The order of the levels of a one-electron model of Kr⁵⁺

In the continuum in three dimensions, H = −½∇² + V(r) in atomic units, with V(r) = −(6 + 30/(1 + 3.4(e^(1.4r) − 1)))/r. The parameters are round model values. A level's label starts with its number of radial nodes plus ℓ + 1. In what order do the bound levels come, as 31 spin-½ particles fill them, and how short a proof does each step have?

Bounds are rounded outwards (lower ones down, upper ones up), and each staircase's heights away from the curve that it bounds, sometimes with an extra margin. Gaps between levels come from the printed numbers.

At a fixed energy ε, w = √r times the radial function obeys w″ = Qw in the variable ln r, with Q = (ℓ + ½)² + 2r²(V − ε). By Sturm's theorem its zeros count the sector's levels below ε, and raising Q can only remove zeros. So a staircase above Q can prove that one level is below ε, and a staircase below Q that the next is above. The table lists consecutive levels from a validated integration, leaving out the deepest, with the running number of states. It then gives the gap to the next level, between the middles of their intervals and relative to the lower one's binding energy, a separating ε, and the fewest steps found for the two staircases, with at most 60 each and round radii.

level | E between | states | gap | ε | steps
2s | −76.32 and −76.31 | 4 | 7.6% | – | none found
2p | −70.54 and −70.53 | 10 | 77% | −44 | 7 + 6
3s | −16.58 and −16.57 | 12 | 13% | – | none found
3p | −14.40 and −14.39 | 18 | 28% | −12 | 24 + 11
3d | −10.40 and −10.39 | 28 | 55% | −8 | 10 + 12
4s | −4.699 and −4.698 | 30 | 15% | – | none found
4p | −3.983 and −3.982 | 36 | 30% | −3.4 | 28 + 13
4d | −2.789 and −2.788 | 46 | 31% | −2.4 | 19 + 25
5s | −1.932 and −1.931 | 48 | 12% | – | none found
5p | −1.691 and −1.690 | 54 | – | – | –
In this model the 31 particles leave five places free in 4p.

Three of these pairs of staircases are written out below. On a step of height ±k², let a be k times its length in ln r. Then y = w′/w becomes k(y + k tanh a)/(k + y tanh a) for +k², and k(y − k tan a)/(k + y tan a) for −k². A finite first step starts w at y = k, and the last step adds a zero if it's entered with y < −k. A wall is an infinitely high step, which starts w at zero or ends the count. Each row gives the radius where a step ends, its height (proved in interval arithmetic), a, the new y and the zeros so far. The proof itself uses unrounded a and y.

For 2p < −44, Q = 2.25 − 12r + 88r² − 300r/(17e^(1.4r) − 12), and a staircase above Q must give at least one zero:
r | height | a | y | zeros
0.037 | 2.26 | – | 1.503 | 0
0.067 | 0.05 | 0.1328 | 0.8121 | 0
0.1 | −1.17 | 0.4332 | 0.2315 | 0
0.22 | −2.04 | 1.126 | −2.064 | 0
0.3 | 0.09 | 0.09305 | −5.630 | 0
0.53 | 13.91 | 2.123 | 4.296 | 1
∞ | wall | – | – | 1

For 3s > −44, Q = 0.25 − 12r + 88r² − 300r/(17e^(1.4r) − 12), and a staircase below Q must give at most two zeros:
r | height | a | y | zeros
0.0025 | 0.07 | – | 0.2646 | 0
0.0072 | −0.25 | 0.5289 | −0.02111 | 0
0.014 | −0.69 | 0.5524 | −0.5416 | 0
0.026 | −1.39 | 0.7298 | −2.710 | 0
0.38 | −4.6 | 5.752 | −0.8332 | 2
∞ | 1.66 | – | k ≈ 1.288 | 2

For 3p < −12, Q = 2.25 − 12r + 24r² − 60r/(3.4e^(1.4r) − 2.4), and a staircase above Q must give at least two zeros:
r | height | a | y | zeros
0.0175 | 2.26 | – | 1.503 | 0
0.028 | 1.08 | 0.4884 | 1.193 | 0
0.037 | 0.46 | 0.1890 | 0.9931 | 0
0.046 | −0.04 | 0.04354 | 0.8093 | 0
0.055 | −0.5 | 0.1264 | 0.6281 | 0
0.064 | −0.93 | 0.1461 | 0.4436 | 0
0.073 | −1.33 | 0.1517 | 0.2524 | 0
0.082 | −1.7 | 0.1516 | 0.05174 | 0
0.093 | −2.05 | 0.1802 | −0.2078 | 0
0.105 | −2.44 | 0.1896 | −0.5208 | 0
0.12 | −2.84 | 0.2250 | −0.9756 | 0
0.14 | −3.28 | 0.2792 | −1.768 | 0
0.255 | −3.79 | 1.167 | 5.615 | 1
0.4 | −5.46 | 1.052 | 0.2923 | 1
0.45 | −5.06 | 0.2649 | −0.3072 | 1
0.5 | −4.49 | 0.2233 | −0.8151 | 1
0.56 | −3.6 | 0.2150 | −1.357 | 1
0.62 | −2.49 | 0.1606 | −1.873 | 1
0.69 | −0.94 | 0.1037 | −2.471 | 1
0.77 | 1.16 | 0.1181 | −3.211 | 1
0.88 | 4.58 | 0.2858 | −4.490 | 1
1.05 | 11.03 | 0.5866 | −9.546 | 1
1.55 | 37.92 | 2.398 | 6.648 | 2
∞ | wall | – | – | 2

For 3d > −12, Q = 6.25 − 12r + 24r² − 300r/(17e^(1.4r) − 12), and a staircase below Q must give no zeros:
r | height | a | y | zeros
0.089 | 1.69 | – | 1.300 | 0
0.125 | 0.57 | 0.2565 | 1.040 | 0
0.16 | −0.24 | 0.1209 | 0.7794 | 0
0.195 | −0.84 | 0.1813 | 0.5289 | 0
0.24 | −1.36 | 0.2421 | 0.2166 | 0
0.45 | −1.71 | 0.8220 | −1.010 | 0
0.53 | −1.07 | 0.1693 | −1.425 | 0
0.62 | −0.08 | 0.04436 | −1.852 | 0
0.74 | 1.5 | 0.2167 | −2.348 | 0
0.95 | 4.32 | 0.5192 | −2.941 | 0
∞ | 11.05 | – | k ≈ 3.324 | 0

For 3d < −8, Q = 6.25 − 12r + 16r² − 300r/(17e^(1.4r) − 12), and a staircase above Q must give at least one zero:
r | height | a | y | zeros
0.085 | 6.26 | – | 2.502 | 0
0.135 | 1.78 | 0.6172 | 1.594 | 0
0.18 | 0.18 | 0.1221 | 1.130 | 0
0.23 | −0.86 | 0.2273 | 0.7140 | 0
0.29 | −1.68 | 0.3004 | 0.2669 | 0
0.53 | −2.32 | 0.9185 | −1.405 | 0
0.68 | −0.87 | 0.2325 | −2.526 | 0
0.91 | 2.99 | 0.5038 | −5.374 | 0
1.55 | 22.7 | 2.537 | 5.870 | 1
∞ | wall | – | – | 1

For 4s > −8, Q = 0.25 − 12r + 16r² − 300r/(17e^(1.4r) − 12), and a staircase below Q must give at most three zeros:
r | height | a | y | zeros
0.00195 | 0.11 | – | 0.3317 | 0
0.0058 | −0.16 | 0.4360 | 0.1048 | 0
0.011 | −0.51 | 0.4571 | −0.2298 | 0
0.018 | −0.96 | 0.4825 | −0.8472 | 0
0.0295 | −1.64 | 0.6327 | −3.468 | 0
0.086 | −4.26 | 2.208 | −0.2087 | 1
0.125 | −5.55 | 0.8810 | −3.433 | 1
0.71 | −8.75 | 5.138 | 0.8687 | 3
0.91 | −6.49 | 0.6322 | −0.7981 | 3
1.15 | −3.02 | 0.4068 | −1.928 | 3
1.55 | 2.88 | 0.5066 | −2.421 | 3
∞ | 16.69 | – | k ≈ 4.085 | 3